A vacancy with 9 nuclei, in a field

An electron spin 1/2 has H = 200 Sᶻ + Σ A S·I (model values, MHz) with 3 × ¹¹B (I = 3/2, A = 3), 3 × ¹⁴N (I = 1, A = −24) and 3 × ¹¹B (I = 3/2, A = −50). Bound the lowest energy E at M = Sᶻ + Σ Iᶻ = −17/2, −1/2 and 13/2.

Bounds are rounded outwards (lower ones down, upper ones up), and the pieces' minima and the coefficients in Hψ/ψ are rounded down. Gains and percentages come from the printed bounds.

A star of bonds has no sign problem, so by Perron–Frobenius each group's total spin K is maximal in the lowest state, K = (9/2, 3, 9/2). Give each a piece A S·K + βSᶻ − μm, with m = Sᶻ + Kᶻ. These sum to H − μM if Σβ = 200 + 2μ, and then E ≥ μM + the sum of their minima. Their lower Breit–Rabi levels are −A/4 − μm − ½√(A²(K+½)² + 2Aβm + β²), or AK/2 ± β/2 − μm in the stretched states m = ±(K+½). With μ = 0, β = (200, 0, 0) gives E ≥ −106.846 − 36.000 − 112.500 = −255.346 at every M.

Barta's bound is E ≥ min Hψ/ψ for any ψ > 0, with the off-diagonal elements made negative. View a group as 2K qubits with n up, and take ψ = Π zⁿ. To the diagonal energy, flip-flops add −Σ|A|z(2K − n)/2 with the electron up, and −Σ|A|n/(2z) with it down.

M = −17/2. The basis state Sᶻ = −1/2, Kᶻ = (−1/2, −3, −9/2) gives E ≤ −(200 − 3×1/2 + 24×3 + 50×9/2)/2 = −247.75. With μ = −1.53 the minima are:
  A = 3, β = 221.1, at m = −2: −0.75 − 3.06 − ½√(15² − 2653.2 + 221.1²) ≥ −111.580
  A = −24, β = −9.66, at m = −7/2 (stretched): −36 + 4.83 − 5.355 ≥ −36.525
  A = −50, β = −14.5, at m = −5 (stretched): −112.5 + 7.25 − 7.65 ≥ −112.900
So E ≥ −111.580 − 36.525 − 112.900 + 13.005 = −248. With z = (15.58, 0.8826, 0.94), Hψ/ψ is at least:
  electron up, Σn = 3: −243.628 + 24.87n₁ − 1.409n₂ − 1.5n₃, least at (0, 0, 3): −248.128
  electron down, Σn = 4: −241.75 − 1.597n₁ − 1.597n₂ − 1.596n₃, least at (4, 0, 0): −248.138
So E ≥ −248.138 by Barta. Diagonalizing 25 states certifies [−247.997320, −247.997319], with ⟨Kᶻ⟩ ≈ (−0.52, −2.99, −4.49).

M = −1/2. The basis state Sᶻ = −1/2, Kᶻ = (9/2, 0, −9/2) gives E ≤ −(200 + 3×9/2 + 50×9/2)/2 = −219.25. With μ = 8 the minima are:
  A = 3, β = 5, at m = 4: −0.75 − 32 − ½√(15² + 120 + 5²) ≥ −42.368
  A = −24, β = 104, at m = −3/2: 6 + 12 − ½√(84² + 7488 + 104²) ≥ −61.625
  A = −50, β = 107, at m = −4: 12.5 + 32 − ½√(250² + 42800 + 107²) ≥ −126.343
So E ≥ −42.368 − 61.625 − 126.343 − 4 = −234.336. With z = (6.102, 2.649, 1.426), Hψ/ψ is at least:
  electron up, Σn = 11: −352.205 + 10.653n₁ + 19.788n₂ + 10.65n₃, least at (2, 0, 9): −235.049
  electron down, Σn = 12: −241.75 − 1.746n₁ + 7.469n₂ + 7.468n₃, least at (9, 0, 3): −235.06
So E ≥ −235.06 by Barta. Diagonalizing 115 states certifies [−232.4755, −232.4754], with ⟨Kᶻ⟩ ≈ (4.48, −1.07, −3.47).

M = 13/2. The basis state Sᶻ = −1/2, Kᶻ = (9/2, 3, −1/2) gives E ≤ −(200 + 3×9/2 − 24×3 + 50×1/2)/2 = −83.25. With μ = 13 the minima are:
  A = 3, β = −2, at m = 4: −0.75 − 52 − ½√(15² − 48 + 2²) ≥ −59.477
  A = −24, β = 82, at m = 5/2: 6 − 32.5 − ½√(84² − 9840 + 82²) ≥ −57.885
  A = −50, β = 146, at m = 0: 12.5 − ½√(250² + 146²) ≥ −132.255
So E ≥ −59.477 − 57.885 − 132.255 + 84.5 = −165.117. With z = (12.76, 2.72, 1.825), Hψ/ψ is at least:
  electron up, Σn = 18: −536.975 + 20.64n₁ + 20.64n₂ + 20.625n₃, least at (9, 0, 9): −165.59
  electron down, Σn = 19: −241.75 − 1.618n₁ + 7.588n₂ + 11.301n₃, least at (9, 6, 4): −165.58
So E ≥ −165.59 by Barta. Diagonalizing 49 states certifies [−161.865, −161.864], with ⟨Kᶻ⟩ ≈ (4.48, 1.82, 0.43).

Each bound's distance from the upper end of E's enclosure, relative to that end's gain below the basis state. The last two bounds optimize a log ψ that is quadratic in the n's:
M | gain | pieces | Barta | quadratic, lower | quadratic, upper
−17/2 | 0.247319 | 1.1% | 57% | −247.997322 (<0.01%) | −247.997319 (<0.01%)
−1/2 | 13.2254 | 14% | 20% | −232.86 (2.9%) | −232.4742 (<0.01%)
13/2 | 78.614 | 4.1% | 4.7% | −162.25 (0.49%) | −161.864 (<0.01%)